The spectral gap from a supersymmetric partner

(a) On the line let W = tanh³x + 4 tanh x + 1 and H₋ = −d²/dx² + W² − W′. Its gap Δ is the slowest relaxation rate of the diffusion dX = −2W(X)dt + √2·dB. Bound Δ.
(b) As in (a), with W = tanh³x + 4 tanh x + 3/2.

Bounds are rounded outwards (lower ones down, upper ones up). Percentages come from the rounded numbers as printed.

(a) With Q = d/dx + W, H₋ = Q†Q annihilates the normalizable exp(−∫W). QQ† has the same spectrum without that zero, so Δ is the lowest level of H = QQ† = −d²/dx² + V, with V = W² + W′. Put t = tanh x ∈ (−1, 1), so that t′ = 1 − t² and V = t⁶ + 5t⁴ + 2t³ + 15t² + 8t + 5, which tends to 16 on the left and 36 on the right.

The Bakry–Émery bound Δ ≥ inf 2W′ says nothing, as 2W′ = −6t⁴ − 2t² + 8 gets down to 0.

For real w(x), integrating ‖ψ′ + wψ‖² by parts gives H = A†A + U, with A = d/dx + w and U = V + w′ − w². As A†A ≥ 0, Δ ≥ inf U, and a number lies under U if the difference can be written with no negative term.

With w = at, U = t⁶ + 5t⁴ + 2t³ + (−a² − a + 15)t² + 8t + a + 5, and inf U is largest near a = 2.11. For w = 2t,
  w′ = 2 − 2t² and w² = 4t²
  U = t⁶ + 5t⁴ + 2t³ + 9t² + 8t + 7
  U − 5 = t⁶ + 5t⁴ + 2t³ + 9t² + 8t + 2 = 8(t + 1/2)² + t²(t + 1)² + t⁶ + 4t⁴ ≥ 0
so Δ ≥ 5.

With w = bt + a, U = t⁶ + 5t⁴ + 2t³ + (−b² − b + 15)t² + (8 − 2ab)t − a² + b + 5, and inf U is largest near a = 1.16 and b = 3.59. For w = 143t/40 + 23/20,
  w′ = 143/40 − 143t²/40 and w² = 20449t²/1600 + 3289t/400 + 529/400
  U = t⁶ + 5t⁴ + 2t³ − 2169t²/1600 − 89t/400 + 2901/400
  U − 85/12 = (t + 1/2)²[t²(t − 1/2)² + (11/2)(t − 7/22)² + 643/5720] + (783/20800)(t − 2/9)² ≥ 0
so Δ ≥ 85/12 > 7.0833.

No orthogonality is needed for an upper bound on the partner. Take ψ = φ = e^(−5x/4) sech⁴x, so that ψ′/φ = −4t − 5/4. Averaging over the normalized φ², (n + 8)⟨tⁿ⁺¹⟩ = n⟨tⁿ⁻¹⟩ − (5/2)⟨tⁿ⟩, so ⟨t⟩ = −5/16, ⟨t²⟩ = 19/96, ⟨t³⟩ = −43/384, ⟨t⁴⟩ = 61/768 and ⟨t⁶⟩ = 6535/159744. Then
  kinetic = ⟨16t² + 10t + 25/16⟩ = 19/6 − 25/8 + 25/16 = 77/48
  potential = ⟨t⁶ + 5t⁴ + 2t³ + 15t² + 8t + 5⟩ = 6535/159744 + 305/768 − 43/192 + 95/32 − 5/2 + 5 = 907799/159744
and Δ ≤ 77/48 + 907799/159744 < 7.2871.

So 7.0833 ≤ Δ ≤ 7.2871, a gap of 2.8% of Δ itself. Numerically (uncertified) Δ ≈ 7.27970. On the same scale the lower bounds 5.0000 and 7.0833 miss it by 31% and 2.7%, and the upper by 0.10%.

(b) Put t = tanh x ∈ (−1, 1), so that t′ = 1 − t² and V = t⁶ + 5t⁴ + 3t³ + 15t² + 12t + 25/4, which tends to 49/4 on the left and 169/4 on the right.

The Bakry–Émery bound Δ ≥ inf 2W′ says nothing, as 2W′ = −6t⁴ − 2t² + 8 gets down to 0.

With w = at², U = t⁶ + (5 − a²)t⁴ + (3 − 2a)t³ + 15t² + (2a + 12)t + 25/4, and inf U is largest near a = −2.63. For w = −5t²/2,
  w′ = 5t³ − 5t and w² = 25t⁴/4
  U = t⁶ − 5t⁴/4 + 8t³ + 15t² + 7t + 25/4
  U − 3823/729 = t⁶ − 5t⁴/4 + 8t³ + 15t² + 7t + 2933/2916 = (t + 1/3)²[(t + 1)[(t + 1)[(t − 4/3)² + 59/36] + 122/27] + 181/162] + 7t²/27 ≥ 0
so Δ ≥ 3823/729 > 5.2441.

With w = bt + a, U = t⁶ + 5t⁴ + 3t³ + (−b² − b + 15)t² + (12 − 2ab)t − a² + b + 25/4, and inf U is largest near a = 1.74 and b = 3.62. For w = 18t/5 + 43/25,
  w′ = 18/5 − 18t²/5 and w² = 324t²/25 + 1548t/125 + 1849/625
  U = t⁶ + 5t⁴ + 3t³ − 39t²/25 − 48t/125 + 17229/2500
  U − 16503/2500 = (t + 3/5)²[t²(t − 3/5)² + (143/25)(t − 483/1430)² + 31833/357500] + (183/1250)(t + 2/5)² ≥ 0
so Δ ≥ 16503/2500 = 6.6012.

Take ψ = (1 − t/4)φ with φ = e^(−3x/2) (sech x)^(7/2), so that ψ′/φ = 9t²/8 − 25t/8 − 7/4. Averaging over the normalized φ², (n + 7)⟨tⁿ⁺¹⟩ = n⟨tⁿ⁻¹⟩ − 3⟨tⁿ⟩, so ⟨t⟩ = −3/7, ⟨t²⟩ = 2/7, ⟨t³⟩ = −4/21, ⟨t⁴⟩ = 1/7, ⟨t⁵⟩ = −25/231, ⟨t⁶⟩ = 20/231, ⟨t⁷⟩ = −10/143 and ⟨t⁸⟩ = 25/429. Then
  norm = ⟨t²/16 − t/2 + 1⟩ = 1/56 + 3/14 + 1 = 69/56
  kinetic = ⟨81t⁴/64 − 225t³/32 + 373t²/64 + 175t/16 + 49/16⟩ = 81/448 + 75/56 + 373/224 − 75/16 + 49/16 = 699/448
  potential = ⟨t⁸/16 − t⁷/2 + 21t⁶/16 − 37t⁵/16 + 71t⁴/16 − 15t³/4 + 601t²/64 + 71t/8 + 25/4⟩ = 25/6864 + 5/143 + 5/44 + 925/3696 + 71/112 + 5/7 + 601/224 − 213/56 + 25/4 = 661159/96096
and Δ ≤ (699/448 + 661159/96096)/(69/56) < 6.8503.

So 6.6012 ≤ Δ ≤ 6.8503, a gap of 3.6% of Δ itself. Numerically (uncertified) Δ ≈ 6.84344. On the same scale the lower bounds 5.2441 and 6.6012 miss it by 23% and 3.5%, and the upper by 0.10%.